10 + 2 + 2 unequal charges on the sphere S³ with the inverse-cube repulsion 1/r³

14 classical particles lie on the unit sphere in ℝ⁴: 10 of kind A with charge q = 1, 2 of kind B with charge q = 2 and 2 of kind C with charge q = 3. A pair at chord distance r has the energy qq′ times 1/r³. Enclose the lowest total energy E₀.

Bounds are rounded outwards (lower ones down, upper ones up). Unless stated otherwise, gaps come from the printed bounds.

With t = x·y = 1 − r²/2, two unit charges have f(t) = 1/(2 − 2t)^(3/2). The zonal polynomials of S³ are P₁ = t, P₂ = (4t² − 1)/3, P₃ = 2t³ − t, P₄ = (16t⁴ − 12t² + 1)/5, … By the addition theorem, Σ_ij z_i z_j P_k(t_ij) ≥ 0 for any weights z.

First take z = q. Then any h = Σ c_k P_k ≤ f with c₁, c₂, … ≥ 0 gives E₀ ≥ [400c₀ − 36h(1)]/2, as Σq = 20 and Σq² = 36. That is the Delsarte–Yudin problem for M = 100/9 ≈ 11.111 equal particles. If their low multipoles vanished, a particle's partners would have Σ t^j = M⟨t^j⟩ − 1, with the uniform average ⟨t^j⟩, that is −1, 1.7778, −1, 0.3889, … The best h of degree m touches f at the nodes t of their Gauss or Radau rule, with weights w, and proves 18 Σ w f. The table uses the unrounded t and w.
m | t (w) | f(t) | lower bound
1 | −0.099 (10.11) | 0.3069 | 55.8
2 | −1 (1.72), 0.085 (8.39) | 0.1250, 0.4042 | 64.93
3 | −0.678 (3.34), 0.188 (6.77) | 0.1626, 0.4828 | 68.59

A single h touches f at the same t for all pairs, whatever their charges. Instead give pairs of the kinds a and b their own h_ab = c_ab + Σ G_k[a, b] P_k ≤ f. If the matrices G_k are positive semidefinite, each multipole term T_k = ½ Σ_ij q_i q_j G_k[a_i, a_j] P_k(t_ij) is nonnegative, and E is a constant plus Σ_pairs qq′(f − h_ab) + Σ T_k. A certificate of degree 3, checked in interval arithmetic, is
h_AA = 0.57833 + 0.9958 P₁ + 0.8313 P₂ + 0.4278 P₃
h_AB = 0.54606 + 0.8453 P₁ + 0.6266 P₂ + 0.2582 P₃
h_AC = 0.51703 + 0.7437 P₁ + 0.5009 P₂ + 0.1783 P₃
h_BB = 0.50869 + 0.718 P₁ + 0.4724 P₂ + 0.156 P₃
h_BC = 0.47935 + 0.6319 P₁ + 0.3776 P₂ + 0.1077 P₃
h_CC = 0.45102 + 0.5563 P₁ + 0.3019 P₂ + 0.0744 P₃
The G_k pass an exact positivity test, with determinants 4.0×10⁻⁸, 5.0×10⁻⁹, 2.9×10⁻⁹. The constant is qq′c_ab for each pair, less ½q² Σ_k G_k[a, a] for each particle:
E₀ ≥ 45 × 0.57833 + 40 × 0.54606 + 60 × 0.51703 + 4 × 0.50869 + 24 × 0.47935 + 9 × 0.45102 − 5 × 2.2549 − 4 × 1.3464 − 9 × 0.9326 = 71.43389.

Semidefinite programs give the best certificates. The middle columns are the dual optimum's nearest shell with at least 0.05 partners, as t (partners), and are uncertified.
degree | A around A | A around B | A around C | B around B | B around C | C around C | lower bound | seconds
1 | −0.02 (9) | −0.071 (10) | −0.12 (10) | −0.125 (1) | −0.176 (2) | −0.23 (1) | 56.2 | 0.1
2 | 0.208 (6.74) | 0.127 (8.11) | 0.052 (9.83) | 0.038 (1) | −0.045 (1.66) | −0.136 (0.19) | 66.04 | 0.2
3 | 0.389 (4.53) | 0.26 (6.41) | 0.14 (8.64) | 0.114 (1) | −0.022 (1.28) | −0.173 (0.1) | 71.44 | 0.2
4 | 0.385 (4.97) | 0.257 (6.61) | 0.182 (6.09) | −0.713 (1) | 0.006 (2) | −0.102 (0.79) | 71.777 | 0.2
7 | 0.384 (5) | 0.256 (6.6) | 0.182 (6.01) | −0.713 (1) | 0.008 (2) | −0.098 (0.83) | 71.778 | 0.3
14 | 0.384 (5) | 0.256 (6.6) | 0.182 (6.01) | −0.713 (1) | 0.008 (2) | −0.098 (0.83) | 71.778 | 0.6

The best of 800 numerical descents has its nearest pairs in these ranges (up to four in a row).
pairs | t (partners) | energy of all such pairs
A around A | 0.47 to 0.33 (4), −0.07 (0.4), −0.38 (0.8), −0.44 to −0.48 (1.2) | 20.629
A around B | 0.33 to 0.26 (7), −0.44 (2), −0.68 (1) | 18.596
A around C | 0.27 to 0.25 (3), 0.16 to 0.12 (3), −0.09 (2), −0.72 (2) | 23.770
B around B | 0.04 (1) | 1.510
B around C | −0.18 (1), −0.81 (1) | 5.048
C around C | −0.06 (1) | 2.909
So 71.778 ≤ E₀ ≤ 72.462. Relative to the upper bound, the gap is 5.3% with a single h of degree 3, and with matrices 22% at degree 1, 8.9% at 2, 1.4% at 3, 0.95% at 4, 0.94% at 7 and 0.94% at 14.

From unrounded values, the last gap comes from f − h on AC pairs (30%), T₄ (26%), f − h on AA pairs (22%), f − h on AB pairs (10%) and other terms, each no larger (12% in all). In the degree-14 certificate, the top eigenvectors of G₁, G₂, …, times the charges, weight a C 2.17, 1.66, 1.01, −0.1 times as much as an A, against the charge ratio 3.